Freezing one spin at a time: a lower bound for a 12-site piece of the triangular lattice in the Hubbard model

The sites, with one orbital each, lie on a triangular grid:

 1   2
   3   4   5   6
     7   8   9  10  11
                  12

The 20 nearest-neighbour bonds are 1–2–3–4–5–6, 7–8–9–10–11–12, 1–3, 2–4, 3–7, 4–7, 4–8, 5–8, 5–9, 6–9, 6–10 and 10–12. The Hamiltonian is H = −t Σ hᵢⱼ + U Σ nᵢ↑nᵢ↓, where hᵢⱼ = Σσ (c†ᵢσ cⱼσ + h.c.) hops along a bond. Here t = 1 and U = 6, so energies are in units of t.

We bound E₀, the lowest energy of this finite lattice model with 12 electrons, from below using only 12×12 matrices.

Bounds are rounded outwards (lower ones down, upper ones up), unless marked “about”. Gaps and percentages come from the printed numbers.

The one-electron levels are −3.701, −2.765, −1.835, −0.960, 0.108, 0.369, 0.813, 1, 1.308, 1.588, 1.934 and 2.142, so 12 free electrons close a shell below a gap of 0.444. Minimizing the one-body part and the interaction separately gives about −17.57. From above, the best determinant found, with Sᶻ = 1, gives −4.721 and a Lanczos vector of spin 0 over 853,776 determinants gives E₀ ≤ −5.982, a correlation energy of 1.261.

Every multiplet has a state with six electrons of each spin. Write H = H↑ + H↓, where H↑ has the up spins' one-body terms and half of the interaction. The down electrons don't move in H↑ (a Falicov–Kimball model), so its minimum is found by freezing them on six sites, raising those by 3, and filling the lowest six levels. H↓ has the same minimum. There are 924 patterns, in 672 symmetry classes, and all were bounded in interval arithmetic in 0.03 s. These are the lowest eight and the highest two. A bond is cut if just one of its ends holds a frozen electron.

frozen on | equivalent patterns | bonds cut | moving electrons there | energy ≥
{3, 4, 6, 8, 9, 11} | 2 | 14 | 0.84 | −3.9591
{2, 3, 5, 9, 10, 11} | 2 | 13 | 0.91 | −3.9183
{3, 4, 5, 9, 10, 11} | 2 | 13 | 0.88 | −3.9035
{3, 4, 8, 9, 10, 11} | 2 | 13 | 0.87 | −3.8673
{2, 3, 5, 8, 10, 11} | 2 | 15 | 0.83 | −3.8631
{1, 3, 4, 5, 9, 10} | 1 | 13 | 0.83 | −3.8451
{3, 4, 6, 8, 10, 11} | 2 | 14 | 0.83 | −3.8425
{2, 3, 5, 7, 9, 10} | 1 | 14 | 0.81 | −3.8397
{5, 6, 9, 10, 11, 12} | 1 | 3 | 1.40 | −2.4231
{1, 2, 3, 10, 11, 12} | 1 | 5 | 1.65 | −2.4160

With {3, 4, 6, 8, 9, 11} frozen, the filled levels are −2.260, −1.792, −1.135, −0.363, 0.701 and 0.890, and the next is 2.905. Before rounding, the filled levels add up to the table's first energy, so E₀ ≥ 2×(−3.9591) = −7.9182. That closes 83% of the distance from −17.57 to the upper bound and leaves 154% of the correlation energy.

Nothing yet makes the frozen and the moving electrons share one density, as the two spins do at Sᶻ = 0 in any multiplet. Adding Σ wᵢ(nᵢ↑ − nᵢ↓) to H↑ and subtracting it from H↓ leaves H unchanged, and keeps the halves mirror images. A moving electron now pays wᵢ and a frozen one −wᵢ. The table gives mean densities per spin and site for the pattern above, each rounded on its own, and tuned values of w, with w₁ = 0.

equivalent sites | frozen | moving | trial state | w
1 | 0 | 0.96 | 0.49 | 0
2 | 0 | 0.88 | 0.49 | −0.02
3 | 1 | 0.14 | 0.50 | −0.06
4 | 1 | 0.18 | 0.50 | −0.04
5 | 0 | 0.77 | 0.51 | 0.03
6 | 1 | 0.14 | 0.51 | 0.05
7 | 0 | 0.82 | 0.51 | 0.08
8 | 1 | 0.13 | 0.51 | −0.02
9 | 1 | 0.16 | 0.51 | −0.1
10 | 0 | 0.81 | 0.49 | −0.04
11, 12 | 1/2 | 0.50 | 0.49 | 0

lowest patterns now | bonds cut | filled levels' sum ≥ | Σw over the pattern | energy ≥
{1, 4, 6, 7, 9, 11} | 15 | −3.7892 | −0.01 | −3.7792
{3, 4, 6, 8, 9, 11} | 14 | −3.9488 | −0.17 | −3.7788
{2, 4, 6, 7, 9, 11} | 14 | −3.8079 | −0.03 | −3.7779
{2, 3, 6, 7, 9, 11} | 13 | −3.8259 | −0.05 | −3.7759
{1, 5, 7, 8, 10, 11} | 13 | −3.7211 | 0.05 | −3.7711
{1, 4, 5, 6, 7, 10} | 13 | −3.6864 | 0.08 | −3.7664

So E₀ ≥ 2×(−3.7792) = −7.5584, and the gap shrinks by 19%, to 125% of the correlation energy. For other U and electron numbers N the same steps give:

U | N | a lowest pattern at w = 0 | bonds cut | E₀ ≥ | with tuned w | E₀ ≤ (determinant)
−4 | 12 | {1, 4, 6, 7, 8, 11} | 13 | −34.013 | −33.629 | −31.374
0.5 | 12 | {2, 3, 9, 10, 11, 12} | 9 | −16.325 | −16.115 | −16.034
2 | 12 | {2, 3, 5, 9, 10, 11} | 13 | −13.124 | −12.641 | −11.478
4 | 12 | {2, 3, 5, 9, 10, 11} | 13 | −10.013 | −9.539 | −6.810
8 | 12 | {3, 4, 6, 8, 9, 11} | 14 | −6.492 | −6.208 | −3.628
16 | 12 | {3, 4, 6, 8, 9, 11} | 14 | −3.577 | −3.539 | −1.861
6 | 6 | {1, 6, 7} | 8 | −14.876 | −14.305 | −12.164
6 | 8 | {1, 2, 5, 7} | 10 | −14.296 | −14.073 | −11.251
6 | 10 | {1, 3, 6, 8, 11} | 13 | −11.973 | −11.790 | −8.765
6 | 14 | {2, 3, 4, 5, 6, 9, 10} | 9 | 0.368 | 0.953 | 4.163
6 | 16 | {3, 4, 5, 6, 7, 8, 9, 10} | 5 | 11.596 | 12.554 | 14.540
6 | 18 | {2, 3, 4, 5, 6, 7, 8, 9, 10} | 4 | 25.247 | 26.134 | 27.216